Exact dimer ground states of a spin-(3/2, 3/2, 1) chain with one dimer and a lone spin per cell

Each cell n ∈ ℤ has spins aₙ, bₙ and cₙ of lengths 3/2, 3/2 and 1 (ħ = 1), in that order. With Tₙ = aₙ + bₙ,

H = D + λV, D = Σₙ 0.5 Tₙ², V = Σₙ [bₙ·Tₙ₊₁ + cₙ·Tₙ₊₁].

Singlets on these dimers have energy 0. Bracket the range −λ₋ ≤ λ ≤ λ₊ in which no state is lower.

Bounds are rounded outwards (lower ones down, upper ones up), but values after ≈ are rounded to the nearest. Percentages come from the printed bounds.

If C is a spin, or a sum of spins, outside a dimer of total spin T, and has length at most ℓ, then −r T²/2 ≤ C·T ≤ ℓ T²/2, with r = 1 for ℓ = ½ and ℓ + 1 otherwise, the triplet being the worst case. H ≥ 0 as long as each dimer's term in D pays for its terms in λV.

For λ > 0, the terms of V, grouped by dimer, obey (bₙ₋₁ + cₙ₋₁)·Tₙ ≥ −(7/2) Tₙ²/2, so λ₊ ≥ 2/7.

Any state with ⟨λV⟩ < 0 wins once |λ| > ⟨D⟩/|⟨V⟩|. Trial states that gained little or nothing are left out. As a product state that repeats every two cells, couple b₁ + c₁ (spin 5/2) with a₂ to total spin 1, pointing down, so that ⟨b₁·a₂⟩ = −63/20, ⟨c₁·a₂⟩ = −21/10, ⟨bᶻ₁⟩ = −21/20, ⟨cᶻ₁⟩ = −7/10 and ⟨aᶻ₂⟩ = 3/4; likewise b₂ + c₂ with a₃, pointing up. Per cell this has ⟨D⟩ = 363/80 and ⟨V⟩ = −567/80, so λ₊ ≤ 121/189 ≈ 0.6402. The best state of a finite run, with singlets and unpolarized lone spins elsewhere, gives λ₊ ≤ 1/2 on c₁a₂b₂ (total spin 0), 0.3748 on a₁…b₂ (0) and 0.3645 on c₁…b₃ (1). Matrix-product states of bond dimension χ give λ₊ ≤ 0.9974/2.7689 ≤ 0.3603 (χ = 4), 0.8158/2.3878 ≤ 0.3417 (χ = 8), 0.7934/2.3560 ≤ 0.3368 (χ = 16) and 0.7826/2.3285 ≤ 0.3361 (χ = 32). Sharing each term among its copies in a cluster, equally or optimally, gives these lower bounds on λ₊:

best cluster tried of each length | equal shares | optimized | short of 0.3361 by | time
b₁…b₂ | 0.285 | 0.285 | 15% | 0.03 s
b₁…c₂ | 0.285 | 0.285 | 15% | 0.04 s
c₁…b₃ | 0.253 | 0.291 | 13% | 0.2 s
b₁…b₃ | 0.285 | 0.314 | 6.6% | 3 s

So 0.314 ≤ λ₊ ≤ 0.3361. The lower bound comes from the row b₁…b₃, and the upper from the state with χ = 32, by separate certificates that are not printed.

For λ < 0, the terms of −V, grouped by dimer, obey −(bₙ₋₁ + cₙ₋₁)·Tₙ ≥ −(5/2) Tₙ²/2, so λ₋ ≥ 2/5.

As a product state that repeats every cell, point a₁, b₁, c₁ up. Per cell this has ⟨D⟩ = 6 and ⟨V⟩ = 15/2, so λ₋ ≤ 4/5. Finite runs give λ₋ ≤ 0.5621 on a₁…b₂ (total spin 2) and 0.5198 on c₁…b₃ (3). Matrix-product states give λ₋ ≤ 1.2230/2.4401 ≤ 0.5013 (χ = 4), 0.8222/1.7807 ≤ 0.4618 (χ = 8), 0.6104/1.3422 ≤ 0.4548 (χ = 16) and 0.5837/1.2896 ≤ 0.4527 (χ = 32). Clusters give these lower bounds on λ₋:

best cluster tried of each length | equal shares | optimized | short of 0.4527 by | time
b₁…b₂ | 0.3999 | 0.3999 | 12% | 0.03 s
b₁…c₂ | 0.3999 | 0.3999 | 12% | 0.03 s
c₁…b₃ | 0.342 | 0.417 | 7.9% | 0.1 s
b₁…b₃ | 0.3999 | 0.422 | 6.8% | 3 s

So 0.422 ≤ λ₋ ≤ 0.4527. The lower bound comes from the row b₁…b₃, and the upper from the state with χ = 32, by separate certificates that are not printed.